Handy–Bessis bounds for the potential −5/r − 0.1r + 2r² (three dimensions, ℓ = 0)

A particle in three dimensions has H = p² + V(r), with V = −5/r − 0.1r + 2r² and ħ = 2m = 1. Its angular momentum is ℓ = 0. Bound the lowest level of this sector, E₀.

Bounds, including derived ones, are rounded outwards (lower ones down, upper ones up). Widths come from the printed numbers.

The reduced radial function u obeys −u″ + Uu = Eu, with U = V, and vanishes at the origin like r. The lowest state has no node, so μₜ = ∫rᵗ Gu dr, with G = r, are the moments of a positive measure. For a test function Gh, (H − E)Gh = GR with
  R = −h″ − 2r⁻¹h′ + (2r² − 0.1r − 5r⁻¹ − E)h.
At E = E₀, ∫GRu dr = 0. Taking h = rᵗ gives
  2μₜ₊₂ − 0.1μₜ₊₁ − Eμₜ − 5μₜ₋₁ − t(t + 1)μₜ₋₂ = 0
With μ₀ = 1, in terms of E, μ₁ and μ₋₁,
  μ₂ = 0.5E + 0.05μ₁ + 2.5μ₋₁
  μ₃ = (1000 + 10E + μ₁ + 200Eμ₁ + 450μ₋₁)/400
  μ₄ = (25000 + 10E + 2000E² + 20001μ₁ + 400Eμ₁ + 450μ₋₁ + 10000Eμ₋₁)/8000
  μ₅ = (25000 + 400010E + 4000E² + 1000001μ₁ + 600Eμ₁ + 40000E²μ₁ + 1000450μ₋₁ + 100000Eμ₋₁)/160000

Their Hankel matrix must be positive, also when weighted by r⁻¹. For instance,
  μ₂ − μ₁² = 0.5E + 0.05μ₁ + 2.5μ₋₁ − μ₁² ≥ 0
  μ₁μ₃ − μ₂² = −0.25E² + 2.5μ₁ − 0.025Eμ₁ − 2.5Eμ₋₁ + 0.5Eμ₁² + 0.875μ₁μ₋₁ − 6.25μ₋₁² ≥ 0
Where that fails, some h has R > 0, which the integral above forbids at E₀. At E = −9,
  h = r⁴ − 5r³ + 10r² − 9.3r + 3.65
  h′ = 4r³ − 15r² + 20r − 9.3
  h″ = 12r² − 30r + 20
  R = 2r⁶ − 10.1r⁵ + 29.5r⁴ − 69.6r³ + 103.23r² − 74.065r + 19.35 + 0.35r⁻¹
R is positive for r > 0, with minimum 0.26 at r ≈ 0.774. As h > 0 too, the local energy E + R/h exceeds E, and E₀ > −9 (Barta).
At E = −2,
  h = r⁴ + 100r³ − 500r² + 900r − 545
  h′ = 4r³ + 300r² − 1000r + 900
  h″ = 12r² + 600r − 1000
  R = 2r⁶ + 199.9r⁵ − 1008r⁴ + 2045r³ − 2700r² + 3154.5r − 2590 + 925r⁻¹
R is positive for r > 0, with minimum 23 at r ≈ 1.55. Here h changes sign at r ≈ 1.28. Kept only where h < 0, so that hR < 0, the test function is a trial state of energy below E, so E₀ < −2.
The table has the best bounds found as more moments are used, each with an exactly checked h. Diagonalization guides the search for E. The interval's width is relative to the first excitation energy in this sector, E₁ − E₀ ≈ 9.00.

moments up to | matrix size | E₀ | width | seconds
r² | 2 | none | — | 0.01
r⁴ | 3 | ≥ −24.5 | — | 0.03
r⁶ | 4 | [−7.8, −3.2] | 0.51 | 0.04
r⁸ | 5 | [−5.69, −5.18] | 0.057 | 0.05
r¹⁰ | 6 | [−5.513, −5.452] | 0.0068 | 0.05
r¹² | 7 | [−5.4936, −5.4870] | 7.3×10⁻⁴ | 0.06
r¹⁴ | 8 | [−5.49183, −5.49128] | 6.1×10⁻⁵ | 0.07
r¹⁶ | 9 | [−5.491689, −5.491634] | 6.1×10⁻⁶ | 0.09
r²⁰ | 11 | [−5.49167235, −5.49167202] | 3.7×10⁻⁸ | 0.1

With moments up to r⁸: without the matrix weighted by r⁻¹, only E₀ ≥ −5.69 is found. Any positive factor may multiply both the measure and the test function, which changes the recursion. With moments up to r⁸, and factors scaled to the diagonalized state's size:

factor | E₀ | width
exp(−r) | [−5.504, −5.466] | 0.0042
exp(−3r) | [−5.4932, −5.4893] | 4.3×10⁻⁴
exp(−7r) | [−5.75, −5.26] | 0.054
exp(−r²) | ≤ −5.08 | —
exp(−2r²) | ≤ −5.458 | —
exp(−5r²) | ≤ −4.8 | —

With the factor exp(−3r),
  R = −h″ + (6 − 2r⁻¹)h′ + (2r² − 0.1r − 9 + r⁻¹ − E)h
  2μₜ₊₂ − 0.1μₜ₊₁ − [9 + E]μₜ + (6t + 1)μₜ₋₁ − t(t + 1)μₜ₋₂ = 0
At E = −5.53,
  h = r⁴ − 4.5r³ + 1.3r² + 7r + 14.8
  h′ = 4r³ − 13.5r² + 2.6r + 7
  h″ = 12r² − 27r + 2.6
  R = 2r⁶ − 9.1r⁵ − 0.42r⁴ + 54.485r³ − 81.111r² + 45.13r − 10.156 + 0.8r⁻¹
R is positive for r > 0, with minimum 0.054 at r ≈ 0.210. Also h > 0, so E₀ > −5.53.
At E = −5.46,
  h = r⁴ + 100r³ − 254r − 500
  h′ = 4r³ + 300r² − 254
  h″ = 12r² + 600r
  R = 2r⁶ + 199.9r⁵ − 13.54r⁴ − 837r³ + 905.4r² − 250.84r − 8 + 8r⁻¹
R is positive for r > 0, with minimum 2.5 at r ≈ 0.317. Here h changes sign at r ≈ 2.18, so E₀ < −5.46.

moments up to | E₀ with this factor | width | seconds
r² | ≥ −6.7 | — | 0.01
r⁴ | [−5.82, −5.08] | 0.082 | 0.03
r⁶ | [−5.521, −5.471] | 0.0056 | 0.04
r⁸ | [−5.4932, −5.4893] | 4.3×10⁻⁴ | 0.05
r¹⁰ | [−5.49185, −5.49155] | 3.3×10⁻⁵ | 0.05
r¹² | [−5.491683, −5.491659] | 2.7×10⁻⁶ | 0.07
r¹⁴ | [−5.4916732, −5.4916712] | 2.2×10⁻⁷ | 0.08

Together, these bounds put E₀ in [−5.49167235, −5.49167202].

Perturbation theory about the Coulomb potential −6/r, whose lowest state is r exp(−3r), multiplies that state by 1 + h₁ + h₂ + …, with
  h₁ = (180r − 37r² − 40r³)/360
  h₂ = (240716r² − 130804r³ − 93159r⁴ + 35280r⁵ + 14400r⁶)/2332800
Its partial sums, of the terms as rounded, compare with the best bounds on E₀ as follows.

order | energy term | sum | (sum − nearer bound)/(E₁ − E₀)
0 and 1 | −323/60 ≈ −5.38333 | −5.38333 | 0.012
2 | ≈ −0.11913 | −5.50246 | −0.0012
3 | ≈ 0.01306 | −5.48940 | 2.5×10⁻⁴
4 | ≈ −0.00493 | −5.49433 | −3.0×10⁻⁴
5 | ≈ 0.00762 | −5.48671 | 5.5×10⁻⁴
6 | ≈ −0.01663 | −5.50334 | −0.0013

Let E* be the lowest level for ℓ = 1. With test functions r² exp(−3r) h,
  R = −h″ + (6 − 4r⁻¹)h′ + (2r² − 0.1r − 9 + 7r⁻¹ − E)h
  2μₜ₊₂ − 0.1μₜ₊₁ − [9 + E]μₜ + (6t + 7)μₜ₋₁ − t(t + 3)μₜ₋₂ = 0
  μ₂ = 4.5 + 0.5E + 0.05μ₁ − 3.5μ₋₁
  μ₃ = (−2510 + 10E + 1801μ₁ + 200Eμ₁ + 730μ₋₁)/400
  μ₄ = (199490 + 36010E + 2000E² − 72399μ₁ + 400Eμ₁ − 125270μ₋₁ − 14000Eμ₋₁)/8000
At E = 1.7,
  h = r⁴ − 10r³ + 23r² + 10r + 10
  h′ = 4r³ − 30r² + 46r + 10
  h″ = 12r² − 60r + 46
  R = 2r⁶ − 20.1r⁵ + 36.3r⁴ + 155.7r³ − 505.1r² + 509r − 207 + 30r⁻¹
R is positive for r > 0, with minimum 0.51 at r ≈ 1.07. Also h > 0, so E* > 1.7.
At E = 2.14,
  h = r⁴ + 2r³ − 8r² − 7r − 3.8
  h′ = 4r³ + 6r² − 16r − 7
  h″ = 12r² + 12r − 16
  R = 2r⁶ + 3.9r⁵ − 27.34r⁴ − 4.48r³ + 104.22r² − 109.64r + 31.332 + 1.4r⁻¹
R is positive for r > 0, with minimum 0.25 at r ≈ 1.69. Here h changes sign at r ≈ 2.52, so E* < 2.14.
Moments up to r¹⁴ put E* in [1.961717, 1.961777], and E* − E₀ in [7.4533890, 7.4534494].